Three charges in a plane, odd under reflection: a moment bootstrap for the energy, and which identities to add

Particles 1, 2 and 3 move in the xy plane with masses 1, 1 and 4 and charges −1, −1 and 2, and their centre of mass is at rest. The distances of 1 and 2 from 3 are a and b, and from each other u. Throughout, ∇² stands for Σ∇ᵢ²/mᵢ and ∇f·∇g for Σ∇ᵢf·∇ᵢg/mᵢ, summed over the moving particles. E is the lowest level with orbital angular momentum 0 whose spatial wave function is odd under y → −y. In units with ħ = 1, in which the Coulomb energy of unit charges at unit distance is 1,
  H = −∇²/2 + V, with V = −2/a − 2/b + 1/u.
A large variational calculation gives E ≈ −1.01339 (computed), and the continuum for this symmetry starts at −32/45 (the symmetry rules out s orbitals). The task is to prove a lower bound without a basis set.

The configurations are |a − b| ≤ u ≤ a + b. The cosines of the triangle's angles at 1, 2 and 3 are c₁ = (a² + u² − b²)/(2au), c₂ = (b² + u² − a²)/(2bu) and c = (a² + b² − u²)/(2ab). The Cartesian coordinates x₁, y₁, x₂, y₂ are measured from 3. The lowest state is unique and has no nodes beyond those that its symmetry forces, so it is χ times a function of a, b and u that is symmetric in a and b, where χ = x₁y₂ − y₁x₂. As ∇²χ = 0, ∇²(χf) = χΔf, where Δf = ∇²f + 2∇χ·∇f/χ. Then
  |∇a|² = 5/4, |∇b|² = 5/4, |∇u|² = 2, ∇a·∇b = c/4, ∇a·∇u = c₁, ∇b·∇u = c₂, Δa = 15/(4a), Δb = 15/(4b), Δu = 6/u.

Let ψ be the lowest state, ⟨X⟩ the mean of X with weight |ψ|², and g = ∇ ln(ψ/χ). For any function f, ⟨f(H − E)⟩ = 0, which after integrating by parts reads
  ⟨f|g|²/2 + f(V − E) − Δf/4⟩ = 0.
For any vector field Y, integrating by parts gives
  ⟨Y·g + div Y/2⟩ = 0,
where div includes the weight |χ|², so that div(h∇v) = ∇h·∇v + hΔv. Here Y and ∇f must stay bounded near the charges, have no jumps, and grow at most like a power, so that no boundary term is left. The bootstrap keeps a few of these identities, forgets that they come from a wave function, and allows any probability distribution of the configuration and of g that satisfies them. The bound is the lowest energy of any allowed distribution. An identity that this distribution already satisfies can't improve it alone. One that it violates may not either, if other distributions tie with it. To prove a bound, add the identities with multipliers, so that f and Y become sums, and κ multiplies the virial theorem, ⟨|g|²/2 − V′/2⟩ = 0, where V′ is the derivative of V with respect to a dilation, which multiplies each term by its degree in length. Completing the square in g gives
  ⟨f(V − E) − κV′/2 − Δf/4 + div Y/2 − |Y|²/(2(f + κ))⟩ ≤ 0, provided that f ≥ 0 and f + κ ≥ 0.
So if the function in these brackets is nowhere negative with E₀ in place of E, then (E − E₀)⟨f⟩ ≥ 0, and E ≥ E₀. “Proved” means that this was verified rigorously for all configurations by Bernstein subdivision. Proved bounds are rounded down, and the gaps and their percentages come from the bounds and E as printed. Limits are for ε → 0⁺, and a vanishing probability can still add to a mean that is large there. The distributions are rounded, so they meet even the kept identities only to within about 3% of their terms.

Each round scans a list of 25 simple identities for single additions, taking each f with its matching Y. It also looks for groups, by adding all the identities up to some degree and, if they gain, dropping the least useful in turn. It sets aside additions that gain too little, are numerically doubtful, or would bring more than 8 new identities or 20 in all. Of the rest it keeps the one with the largest estimate of ln(old gap/new gap)/(n + 1), even if another has a better bound. Here n is the number of identities added, and the gap is to the computed E. Any other additions shown are picked afterwards, and only if their bounds are worse and don't nearly tie. The tests on the distributions also come afterwards, and play no part in the choice.

Start with (1) and (2):
  (1) f = 1: ⟨|g|²⟩/2 − 2⟨1/a⟩ − 2⟨1/b⟩ + ⟨1/u⟩ − E = 0.
  (2) Y = ∇a + ∇b: ⟨∇a·g⟩ + ⟨∇b·g⟩ + 15⟨1/a⟩/8 + 15⟨1/b⟩/8 = 0.
With f = 1 and Y = 1.07∇a + 1.07∇b, E ≥ −1.72 is proved, which leaves a gap of 0.71 to the computed E.
The allowed distribution with the lowest energy is about this one (computed), which no wave function has:
  probability 1 at a = 1/ε + 2, b = 2, u = 1/ε (particle 1 far away, in line on the same side of 3), with g = −1.07∇a − 1.07∇b
  probability 1.2ε at a = 2 + ε, b = ε, u = 2 (particle 2 at 3, in line on the same side of 3), with g = −1.07∇a − 1.07∇b

Round 1. Some of the candidate identities, tested on this distribution with E = −1.72:
  (3) Y = ∇u: ⟨∇u·g⟩ + 3⟨1/u⟩ = 0.
    Here the left side is 0 + 0 ≈ 0.00.
  (4) f = a² + b²: ⟨(a² + b²)|g|²⟩/2 − 5 − 2⟨a²/b⟩ + ⟨a²/u⟩ − 2⟨a⟩ − 2⟨b²/a⟩ + ⟨b²/u⟩ − 2⟨b⟩ − E⟨a² + b²⟩ = 0.
    Here the left side tends to +∞.
  (5) Y = a²∇b + b²∇a: ⟨b²∇a·g⟩ + ⟨a²∇b·g⟩ + 15⟨a²/b⟩/8 + 15⟨b²/a⟩/8 + ⟨ac⟩/4 + ⟨bc⟩/4 = 0.
    Here the left side tends to −∞.
  (6) Y = a²∇a + b²∇b: ⟨a²∇a·g⟩ + ⟨b²∇b·g⟩ + 25⟨a⟩/8 + 25⟨b⟩/8 = 0.
    Here the left side tends to −∞.
  (7) f = a + b: ⟨(a + b)|g|²⟩/2 − 15⟨1/a⟩/16 − 15⟨1/b⟩/16 − 4 − 2⟨a/b⟩ + ⟨a/u⟩ − 2⟨b/a⟩ + ⟨b/u⟩ − E⟨a + b⟩ = 0.
    Here the left side tends to +∞.
  (8) Y = a∇b + b∇a: ⟨b∇a·g⟩ + ⟨a∇b·g⟩ + 15⟨a/b⟩/8 + 15⟨b/a⟩/8 + ⟨c⟩/4 = 0.
    Here the left side tends to −∞.
Adding identities to those kept so far would give (computed):
  (3): no gain (meaning under about 1% of what is left to gain)
  (4), (5) and (6): E ≥ −1.13
  (7) and (8): E ≥ −1.12
Keep (7) and (8). With f = 1 + 0.225a + 0.225b and Y = (1.2 + 0.3b)∇a + (1.2 + 0.3a)∇b, E ≥ −1.118 is proved, which leaves a gap of 0.10.
The allowed distribution with the lowest energy is about this one (computed), which no wave function has:
  probability 0.55 at a = 3.49, b = 0.85, u = 2.64 (in line on the same side of 3), with g = −0.736∇a − 1.14∇b
  probability 0.45 at a = 1.52, b = 1.52, u = 2.28 (97° apart as seen from 3), with g = −0.983∇a − 0.983∇b
  probability 0.61ε² at a = 1/ε² + 1/ε, b = 1/ε, u = 1/ε² (both far away, in line on the same side of 3), with g = −1.33∇b

Round 2. Some of the candidate identities, tested on this distribution with E = −1.118:
  (9) f = u: ⟨u|g|²⟩/2 − 3⟨1/u⟩/2 + 1 − 2⟨u/a⟩ − 2⟨u/b⟩ − E⟨u⟩ = 0.
    Here the left side is 3.86 − 0.61 + 1.00 − 2.18 − 4.77 + 3.45 ≈ 0.75.
  (10) Y = u∇a + u∇b: ⟨u∇a·g⟩ + ⟨u∇b·g⟩ + ⟨c₁ + c₂⟩/2 + 15⟨u/a⟩/8 + 15⟨u/b⟩/8 = 0.
    Here the left side is −3.18 − 4.58 + 0.34 + 2.05 + 4.47 ≈ −0.90.
  (11) The virial theorem, from ⟨[H, G]⟩ = 0 for the generator G of dilations: ⟨|g|²⟩/2 − ⟨1/a⟩ − ⟨1/b⟩ + ⟨1/u⟩/2 = 0.
    Here the left side is 1.28 − 0.45 − 0.94 + 0.20 ≈ 0.09.
  (3) as above.
    Here the left side is −0.44 + 1.22 ≈ 0.78.
  (12) Y = u∇u: ⟨u∇u·g⟩ + 4 = 0.
    Here the left side is −0.11 + 4.00 ≈ 3.89.
Adding identities to those kept so far would give (computed):
  (11): E ≥ −1.112
  (3): E ≥ −1.103
  (12): E ≥ −1.097
  (9), (10) and (12): E ≥ −1.054
Keep (9), (10) and (12). Leaving one of them out would give, for example (computed):
  (9) and (10) alone: E ≥ −1.100
  (9) and (12) alone: E ≥ −1.074
With f = 1 + 0.311a + 0.311b + 0.666u and Y = (1.27 + 0.52b + 0.54u)∇a + (1.27 + 0.52a + 0.54u)∇b + 0.15u∇u, E ≥ −1.055 is proved, which leaves a gap of 0.042.
The allowed distribution with the lowest energy is about this one (computed), which no wave function has:
  probability 0.954 at a = 2.83, b = 1.04, u = 2.87 (82° apart as seen from 3), with g = −0.817∇a − 1.04∇b − 0.1∇u
  probability 0.046 at a = 1.17, b = 1.17, u = 1.85 (104° apart as seen from 3), with g = −0.972∇a − 0.972∇b − 0.094∇u
  probability 0.29ε² at a = 1/ε² + 0.5/ε, b = 0.5/ε, u = 1/ε² + 1/ε (both far away, in line on opposite sides of 3), with g = −0.553∇a − 1.08∇b − 0.15∇u
  probability 0.17ε² at a = 1/ε² + 1/ε, b = 1/ε², u = 1/ε (both far away, in line on the same side of 3), with g = −0.836∇a − 0.836∇b
  probability 0.021ε² at a = ε + ε², b = ε, u = ε² (both at 3, in line on the same side of 3), with g = −1.27∇a − 1.27∇b

Round 3. Some of the candidate identities, tested on this distribution with E = −1.055:
  (13) Y = a∇a + b∇b: ⟨a∇a·g⟩ + ⟨b∇b·g⟩ + 5 = 0.
    Here the left side is −3.56 − 1.62 + 5.00 ≈ −0.18.
  (14) Y = a∇u + b∇u: ⟨(a + b)∇u·g⟩ + ⟨c₁ + c₂⟩/2 + 3⟨a/u⟩ + 3⟨b/u⟩ = 0.
    Here the left side is −5.14 + 0.59 + 2.91 + 1.12 ≈ −0.52.
  (11) as above.
    Here the left side is 1.24 − 0.38 − 0.96 + 0.19 ≈ 0.09.
  (3) as above.
    Here the left side is −1.22 + 1.13 ≈ −0.09.
Adding identities to those kept so far would give (computed):
  (13): E ≥ −1.047
  (14): E ≥ −1.047
  (11): E ≥ −1.047
  (3): E ≥ −1.052
  (11) and (14): E ≥ −1.040
Keep (11) and (14). With f = 1 + 0.485a + 0.485b + u, Y = (2 + 0.79b + 0.8u)∇a + (2 + 0.79a + 0.8u)∇b + (−0.1a − 0.1b + 0.34u)∇u and κ = 1, E ≥ −1.041 is proved, which leaves a gap of 0.028.

Round 4. Adding identities to those kept so far would give (computed):
  (3): E ≥ −1.0399
  (13): E ≥ −1.0381
  (4), (5) and (6): E ≥ −1.0323
Keep (4), (5) and (6). With f = 1 + 0.28a + 0.28b + 0.96u + 0.024a² + 0.024b², Y = (1.69 + 0.56b + 0.76u + 0.03b²)∇a + (1.69 + 0.56a + 0.76u + 0.03a²)∇b + (−0.1a − 0.1b + 0.32u)∇u and κ = 0.9, E ≥ −1.0328 is proved, which leaves a gap of 0.019.
The allowed distribution with the lowest energy is about this one (computed), which no wave function has:
  probability 0.847 at a = 3.01, b = 1.23, u = 3.45 (100° apart as seen from 3), with g = −0.758∇a − 0.942∇b − 0.1∇u
  probability 0.15 at a = 5.1, b = 1.9, u = 3.2 (in line on the same side of 3), with g = −0.693∇a − 1.02∇b − 0.042∇u
  probability 0.003 at a = 0.43, b = 0.03, u = 0.4 (in line on the same side of 3), with g = −0.832∇a − 0.927∇b − 0.034∇u
  probability 0.077ε⁴ at a = 1/ε² + 1/ε, b = 1/ε, u = 1/ε² (both far away, in line on the same side of 3), with g = −1.25∇b
  probability 0.04ε at a = 0.3 + ε, b = 0.3, u = ε (particles 1 and 2 together), with g = −0.898∇a − 0.898∇b + 0.029∇u

Round 5. Some of the candidate identities, tested on this distribution with E = −1.0328:
  (15) Y = a²∇u + b²∇u: ⟨(a² + b²)∇u·g⟩ + 3⟨a²/u⟩ + 3⟨b²/u⟩ + ⟨ac₁⟩ + ⟨bc₂⟩ = 0.
    Here the left side is −11.3 + 10.3 + 1.6 + 3.2 + 0.2 ≈ 4.0.
  (13) as above.
    Here the left side is −3.44 − 1.65 + 5.00 ≈ −0.09.
  (3) as above.
    Here the left side is −1.14 + 1.02 ≈ −0.12.
  (16) f = u²: ⟨u²|g|²⟩/2 − 4 − 2⟨u²/a⟩ − 2⟨u²/b⟩ + ⟨u⟩ − E⟨u²⟩ = 0.
    Here the left side is 12.0 − 4.0 − 7.3 − 18.0 + 3.4 + 12.1 ≈ −1.8.
  (17) Y = u²∇a + u²∇b: ⟨u²∇a·g⟩ + ⟨u²∇b·g⟩ + 15⟨u²/a⟩/8 + 15⟨u²/b⟩/8 + ⟨u(c₁ + c₂)⟩ = 0.
    Here the left side is −11.9 − 14.3 + 6.8 + 16.9 + 4.2 ≈ 1.7.
Adding identities to those kept so far would give (computed):
  (15): E ≥ −1.0270
  (13): E ≥ −1.0316
  (3): E ≥ −1.0284
  (16) and (17): E ≥ −1.0302
Keep (15). With f = 1 + 0.17a + 0.17b + 0.83u + 0.0618a² + 0.0618b², Y = (1.634 + 0.446b + 0.62u + 0.032a² + 0.066b²)∇a + (1.634 + 0.446a + 0.62u + 0.066a² + 0.032b²)∇b + (−0.12a − 0.12b + 0.28u + 0.01a² + 0.01b²)∇u and κ = 0.9, E ≥ −1.0275 is proved, which leaves a gap of 0.014.
One more round was tried, but did not end in a better proved bound.

With 13 identities, the gap is 2.0% of the first one, and 4.7% of the binding energy.